Order of two Bloch levels at Γ in a rectangular lattice with plane group pm

A particle in the infinite continuum has H = −∇² + V, with

V = 0.3 C₁ + 0.3 C₂ − 0.2 C₃
C₁ = cos x
C₂ = cos y
C₃ = cos x sin y

The coordinates are the phases bᵢ·r of the cell's reciprocal basis, so ∇² = ∂x² + 2∂y², with energies in units of ħ²b₁²/2m. Reciprocal vectors G = (h, j) have integer entries, and |G|² = h² + 2j².

At Bloch vector k = (0, 0), sector A is even under (x, y) → (−x, y). Sector B is odd under (−x, y). Bound their lowest levels, E_A and E_B, and Δ = E_B − E_A.

Bounds are rounded outwards (lower ones down, upper ones up). Percentages, and bounds on Δ for this V, come from the printed numbers.

Term by term V ≥ −(0.3×1 + 0.3×1 + 0.2×1) = −0.8, and subdividing the cell proves V ≥ v = −0.661.

Sector A has symmetrized waves of kinetic energy 0, 1, 2, …, of which eight are needed.

function | kinetic energy t | mean square
f₁ = 1 | 0 | 1
f₂ = cos x | 1 | 1/2
f₃ = cos y | 2 | 1/2
f₄ = sin y | 2 | 1/2
f₅ = cos x cos y | 3 | 1/4
f₆ = cos x sin y | 3 | 1/4
f₇ = cos 2x | 4 | 1/2
f₈ = cos 2x sin y | 6 | 1/4

C₁f₁ = f₂
C₂f₁ = f₃
C₃f₁ = f₆
Vf₁ = 0.3 f₂ + 0.3 f₃ − 0.2 f₆
C₁f₂ = (1/2) f₁ + (1/2) f₇
C₂f₂ = f₅
C₃f₂ = (1/2) f₄ + (1/2) f₈
Vf₂ = 0.15 f₁ − 0.1 f₄ + 0.3 f₅ + 0.15 f₇ − 0.1 f₈

So f₁ has energy θ = 0, and squared couplings (after normalization) w₂ = 0.3²/2 = 0.045, w₃ = 0.3²/2 = 0.045 and w₆ = 0.2²/4 = 0.01. Orthogonal to f₁ and f₂, H ≥ t + v ≥ 2 − 0.661 = 1.339. So E = −0.079 is a lower bound if the Schur complement of H − E on f₁ and f₂ is nonnegative. Each other function lowers that by at most the product of its couplings over t + v − E, which leaves [[a, b], [b, c]], with
a = 0.079 − 0.045/1.418 − 0.01/2.418 ≥ 0.0431
c = 0.5395 − 0.005/1.418 − 0.0225/2.418 − 0.01125/3.418 − 0.0025/5.418 ≥ 0.5229
b = 0.15
As a > 0 and ac ≥ b², E_A ≥ −0.079. From above, f₁ + u f₂ has energy (0.3 u + 0.5 u²)/(1 + 0.5 u²), and u = −0.29 gives E_A ≤ −0.043.

Sector B starts at t = 1, 3, 3, …, of which seven are needed.

function | t | mean square
g₁ = sin x | 1 | 1/2
g₂ = sin x cos y | 3 | 1/4
g₃ = sin 2x | 4 | 1/2
g₄ = sin 2x sin y | 6 | 1/4
g₅ = sin 2x cos y | 6 | 1/4
g₆ = sin x cos 2y | 9 | 1/4
g₇ = sin 2x sin 2y | 12 | 1/4

C₁g₁ = (1/2) g₃
C₂g₁ = g₂
C₃g₁ = (1/2) g₄
Vg₁ = 0.3 g₂ + 0.15 g₃ − 0.1 g₄
C₁g₂ = (1/2) g₅
C₂g₂ = (1/2) g₁ + (1/2) g₆
C₃g₂ = (1/4) g₇
Vg₂ = 0.15 g₁ + 0.15 g₅ + 0.15 g₆ − 0.05 g₇

Here θ = 1, and w₂ = 0.3²/2 = 0.045, w₃ = 0.15² = 0.0225 and w₄ = 0.1²/2 = 0.005. Keeping g₁ and g₂, with E = 0.9671 below 3 − 0.661:
a = 0.0329 − 0.0225/2.3719 − 0.005/4.3719 ≥ 0.02227
c = 1.01645 − 0.01125/4.3719 − 0.01125/7.3719 − 0.00125/10.3719 ≥ 1.01223
b = 0.15
As a > 0 and ac ≥ b², E_B ≥ 0.9671. From above, g₁ + u g₂ has energy (1 + 0.3 u + 1.5 u²)/(1 + 0.5 u²), and u = −0.15 gives E_B ≤ 0.9778.

So far 1.0101 ≤ Δ ≤ 1.0568, which already puts A lower. Now let P project on a sector's n functions of least kinetic energy, listed above or not. Ritz's upper bound ignores the rest. Schur's lower bound keeps the couplings to them, but lowers V to −0.661 among them. Aronszajn's lowers W = V + 0.661 ≥ 0 to WP(PWP)⁻¹PW, and also bounds the second level, which Temple's inequality needs.

sector | n | Ritz (upper) | Schur | Aronszajn | Temple | (upper − best lower)/splitting | time
A | 1 | 0.00 | −0.14 | −0.12 | −0.22 | 12% | 3 ms
A | 4 | −0.0642 | −0.0705 | −0.0701 | −0.0786 | 0.57% | 3 ms
A | 9 | −0.069148 | −0.069192 | −0.069192 | −0.069467 | 0.0042% | 3 ms
A | 21 | −0.06918891 | −0.06918892 | −0.06918892 | −0.06918904 | 9.6×10⁻⁷% | 4 ms
B | 1 | 1.000 | 0.956 | 0.959 | 0.945 | 3.9% | 3 ms
B | 3 | 0.978 | 0.967 | 0.967 | 0.963 | 1.1% | 2 ms
B | 9 | 0.9692335 | 0.9692246 | 0.9692247 | 0.9691898 | 0.00085% | 3 ms

Hence 1.03841361 ≤ Δ ≤ 1.03842242, and A is lower. Among all the levels at this k (uncertified), E_A is band 1 and E_B is band 2.

First-order perturbation theory gives Δ = 1. Second order gives 0 − 0.045/1 − 0.045/2 − 0.01/3 ≈ −0.07083 for A, which is provably too low, by about 0.16% of |Δ|. For B it gives 1 − 0.045/2 − 0.0225/3 − 0.005/5 ≈ 0.96900, which is provably too low, by about 0.022% of |Δ|.

By Hellmann–Feynman, ⟨C⟩ is a level's slope in that term's amplitude. Every term has mean 0 in f₁ and g₁. The means in the converged states are uncertified, and the last column is proved.

term | mean in state A | in state B | Δ without the term
C₁ | −0.28 | −0.05 | [1.00, 1.01]
C₂ | −0.15 | −0.15 | [1.03, 1.04]
C₃ | 0.04 | 0.01 | [1.03, 1.04]